Thermal magnetization of the spin-½ transverse-field Ising antiferromagnet on the square lattice at T = 8

The infinite square lattice has a site at each integer (x,y). Bonds join sites that differ by (1,0) or (0,1). Each site has Pauli matrices X, Y, Z, and H is the sum of XᵢXⱼ over bonds and −Zᵢ over sites. Bound ⟨Z₁⟩, where spin 1 is on the site at (0,0), in any equilibrium state at temperature T = 8 that has all of H's symmetries.

Bounds are rounded outwards (lower ones down, upper ones up), unless marked "about". Gaps come from the printed numbers.

In equilibrium no local operator a can lower the free energy, which gives the energy–entropy balance ⟨a†[H,a]⟩/T ≥ ⟨a†a⟩ ln(⟨a†a⟩/⟨aa†⟩). The right side is convex, and so at least its tangent (1 + t)⟨a†a⟩ − c⟨aa†⟩ whenever c ≥ eᵗ.

Number the nearby sites 2 = (1,0), 3 = (−1,0), 4 = (0,1), 5 = (0,−1), 6 = (2,0), 7 = (1,1), 8 = (1,−1). Then [H, X₁] = −2iY₁ and [H, Z₁] = −2iY₁X₂ − 2iY₁X₃ − 2iY₁X₄ − 2iY₁X₅, and so on. Symmetry, with complex conjugation, reduces the averages needed below to m₁ = ⟨Z₁⟩, m₂ = ⟨X₁X₂⟩, m₃ = ⟨Y₁Y₂⟩, m₄ = ⟨Z₁Z₂⟩, m₅ = ⟨X₂X₃⟩, m₆ = ⟨X₂X₄⟩, m₇ = ⟨Z₁X₂X₃⟩ and m₈ = ⟨Z₁X₂X₄⟩. Each inequality is scaled to whole numbers.

For a lower bound:
a = X₂ has ⟨a†a⟩ = 1, ⟨aa†⟩ = 1 and ⟨a†[H,a]⟩ = 2m₁, and with t = 0, c = 1 gives m₁ ≥ 0.
So m₁ ≥ 0.

For an upper bound:
a = X₁X₂ + Y₁Y₂ − Z₁Z₂ has ⟨a†a⟩ = 3 + 2m₂ + 2m₃ − 2m₄, ⟨aa†⟩ = 3 + 2m₂ + 2m₃ − 2m₄ and ⟨a†[H,a]⟩ = −24m₂ − 8m₅ − 16m₆, and with t = 0, c = 1 gives −3m₂ − m₅ − 2m₆ ≥ 0.
a = X₂ − iY₂ + X₁ − iY₁ has ⟨a†a⟩ = 4 + 4m₁ + 2m₂ + 2m₃, ⟨aa†⟩ = 4 − 4m₁ + 2m₂ + 2m₃ and ⟨a†[H,a]⟩ = 8 + 12m₁ − 12m₂ + 4m₃ + 4m₄ + 4m₇ + 8m₈, and with t = 1/4, c = 9/7 gives 16 − 121m₁ − 20m₂ + 8m₃ + 7m₄ + 7m₇ + 14m₈ ≥ 0.
a = X₂ − iY₂ − X₁ + iY₁ has ⟨a†a⟩ = 4 + 4m₁ − 2m₂ − 2m₃, ⟨aa†⟩ = 4 − 4m₁ − 2m₂ − 2m₃ and ⟨a†[H,a]⟩ = 8 + 4m₁ − 20m₂ − 4m₃ − 4m₄ − 4m₇ − 8m₈, and with t = 1/4, c = 9/7 gives 16 − 135m₁ − 36m₂ − 8m₃ − 7m₄ − 7m₇ − 14m₈ ≥ 0.
a = X₂ − iY₂ + X₁Z₂ has ⟨a†a⟩ = 3 + 2m₁ − 2m₂, ⟨aa†⟩ = 3 − 2m₁ + 2m₂ and ⟨a†[H,a]⟩ = 8 + 8m₁ − 18m₂ − 2m₃ + 4m₅ + 8m₆ + 2m₇ + 4m₈, and with t = 1/2, c = 5/3 gives 18 − 64m₁ + 49m₂ − 3m₃ + 6m₅ + 12m₆ + 3m₇ + 6m₈ ≥ 0.
Stationarity, ⟨[H, X₁Y₂]⟩ = 0, gives −m₁ − m₂ + m₃ − m₇ − 2m₈ = 0.
Added with weights 12, 1, 1, 2, 6, these make 68 − 390m₁ ≥ 0. So m₁ ≤ 34/195, about 0.174.

Imposing this for every a on k connected sites, at 12 equally spaced t up to ±0.55, with stationarity and positive density matrices on k + 1 sites, is a semidefinite program. Gaps are relative to the last interval's midpoint, 0.123.
k | shapes of k sites | unknown averages | m₁ ≥ | m₁ ≤ | gap | time
1 | 1 | 4 | 0.062 | 0.221 | 129% | 0.07 s
2 | 1 | 20 | 0.097 | 0.149 | 42% | 0.2 s
3 | 2 | 127 | 0.104 | 0.142 | 31% | 3 s

At k = 3, the range is [−0.893, 0.893] without the balance inequalities, [0.104, 0.258] with only the negative t, [0.092, 0.142] with only the positive t, and [0.103, 0.144] with four t up to ±0.45. Leaving out stationarity gives [0.102, 0.144]. At other temperatures, with the t spaced to suit, it is [0.029, 0.033] at T = 32, [0.057, 0.067] at T = 16, [0.167, 0.299] at T = 4 and [0.219, 0.537] at T = 2.